The monomer–dimer gas on the bow-tie lattice with two types of bond

The infinite bow-tie lattice has sites A and B in each cell (r₁,r₂). With a bare letter meaning cell 0, the bonds of type 1 are the translates of A–A(1,0), A–B and A–B(−1,0); those of type 2 are the translates of A–B(0,−1) and A–B(−1,−1). Dimers cover bonds, no two sharing a site, with activity 2z on type 1 and z on type 2, where z = 2. Bound the pressure p = lim (ln Z)/N per site.

Bounds are rounded outwards (lower ones down, upper ones up). Gaps and percentages come from the printed numbers.

By Heilmann–Lieb the matching polynomial's roots are real, with squares x ≤ 4×9 = 36, as a path continues along bonds of total weight at most 9. So p is the mean of g(x) = ½ ln(1 + 2x), whose derivatives alternate in sign. By Godsil, ⟨xᵏ⟩ counts closed walks of length 2k on the tree of self-avoiding paths, each outward step weighted by its activity over z.

From A, the paths of 1, 2, … steps weigh 10, 58, 346, 2054, 11878, and the closed walks of 2, 4, … steps 10, 10² + 2×2×8 + 2×2×4 + 2×5 = 158, 10³ + 2×10×58 + 2×2×8² + 2×2×4² + 2×5² + 346 = 2876, then 56182 and 1145748.
From B, the paths of 1, 2, … steps weigh 6, 50, 286, 1678, 9930, and the closed walks of 2, 4, … steps 6, 6² + 2×2×8 + 2×9 = 86, 6³ + 2×6×50 + 2×2×8² + 2×9² + 286 = 1520, then 29366 and 596028.
With two rings of 3 bonds per cell, of total weight 10, the mean first departs from that on the tree of all non-reversing paths at k = 3: 2228 − 6×10/2 = 2198.

For k = 0, 1, …, the moments mₖ = ⟨xᵏ⟩ begin 1, 8, 122, 2198, 42774, 870888, 18271064, 391618858. The means of (36 − x)xᵏ begin 28, 166, 2194, 36354, 668976, 13080904.

A Gauss, Radau or Lobatto rule replaces the spectrum by a few weighted nodes with the same moments up to order K, fixing none, one or both ends of x's range as nodes. The others are the roots of a polynomial that is orthogonal under the weight which vanishes at those ends. The rule integrates a Hermite interpolant of g, whose remainder has one sign, so rules with a node at 0 give lower bounds and the others upper bounds.
K = 1: Lobatto gives (7/9) g(0) + (2/9) g(36), so p ≥ 0.476.
   Gauss gives g(8), so p ≤ 1.417.
K = 2: Radau gives (29/61) g(0) + (32/61) g(61/4), so p ≥ 0.904.
   Radau gives (392/421) g(83/14) + (29/421) g(36) ≈ 1.189 + 0.148, so p ≤ 1.337.
K = 3: Lobatto gives (941/2194) g(0) + 0.55127 g(1097/83) + (75/3782) g(36) ≈ 0 + 0.9128 + 0.0425, so p ≥ 0.955.
   Gauss, from the roots of 29x² − 611x + 1350, gives 0.6579 g(2.508) + 0.34212 g(18.561) ≈ 0.5903 + 0.6228, so p ≤ 1.214.
K = 4: Radau, from the roots of 675x² − 18509x + 96806, gives 0.3211 g(0) + 0.4374 g(7.035) + 0.24148 g(20.386) ≈ 0 + 0.5933 + 0.4506, so p ≥ 1.043.
   Radau, from the roots of 8469x² − 163427x + 305282, gives 0.6163 g(2.096) + 0.3779 g(17.20) + 0.005759 g(36) ≈ 0.508 + 0.674 + 0.012, so p ≤ 1.194.
K = 5: Lobatto, from the roots of 305282x² − 7822335x + 36530007, gives 0.2997 g(0) + 0.42507 g(6.1424) + 0.2736 g(19.48) + 0.001647 g(36) ≈ 0 + 0.5497 + 0.5045 + 0.0035, so p ≥ 1.057.
   Gauss, from the roots of 1636x³ − 54951x² + 447229x − 469738, gives 0.4951 g(1.229) + 0.3256 g(10.87) + 0.1793 g(21.49) ≈ 0.307 + 0.509 + 0.339, so p ≤ 1.155.

Gaps are relative to the last row's midpoint, p ≈ 1.11, and K = 9 is skipped.
K | p ≥ | p ≤ | gap/p
6 | 1.086 | 1.149 | 5.7%
7 | 1.091 | 1.133 | 3.8%
8 | 1.102 | 1.130 | 2.5%
10 | 1.109 | 1.122 | 1.2%
11 | 1.1101 | 1.1190 | 0.80%
These rules and 11 exact moments took 0.5 s. The Mayer series begins 8 − 122 + 8792/3 − 85548 ≈ −82731, with growing terms. At K = 8, knowing only x ≤ 72 gives p ≤ 1.132, and having no ceiling p ≤ 1.133, which multiply the gap by 1.1 and 1.1.

The covered share of the sites is ρ = ⟨zx/(1 + zx)⟩. Its derivatives in x alternate too, and the rules without the top node are Padé approximants. These are the first few.
ρ ≤ 8z/(1 + 8z) ≤ 0.9412
ρ ≥ 32z/(4 + 61z) ≥ 0.5079
ρ ≤ (232z + 1350z²)/(29 + 611z + 1350z²) ≤ 0.8817
ρ ≥ (5400z + 65722z²)/(675 + 18509z + 96806z²) ≥ 0.6440
ρ ≤ (13088z + 240016z² + 469738z³)/(1636 + 54951z + 447229z² + 469738z³) ≤ 0.8385
K = 11 gives 0.751 ≤ ρ ≤ 0.783. The Bethe approximation, which ignores rings, gives p ≈ 1.1192, and that lies 0.018% of p above the upper bound.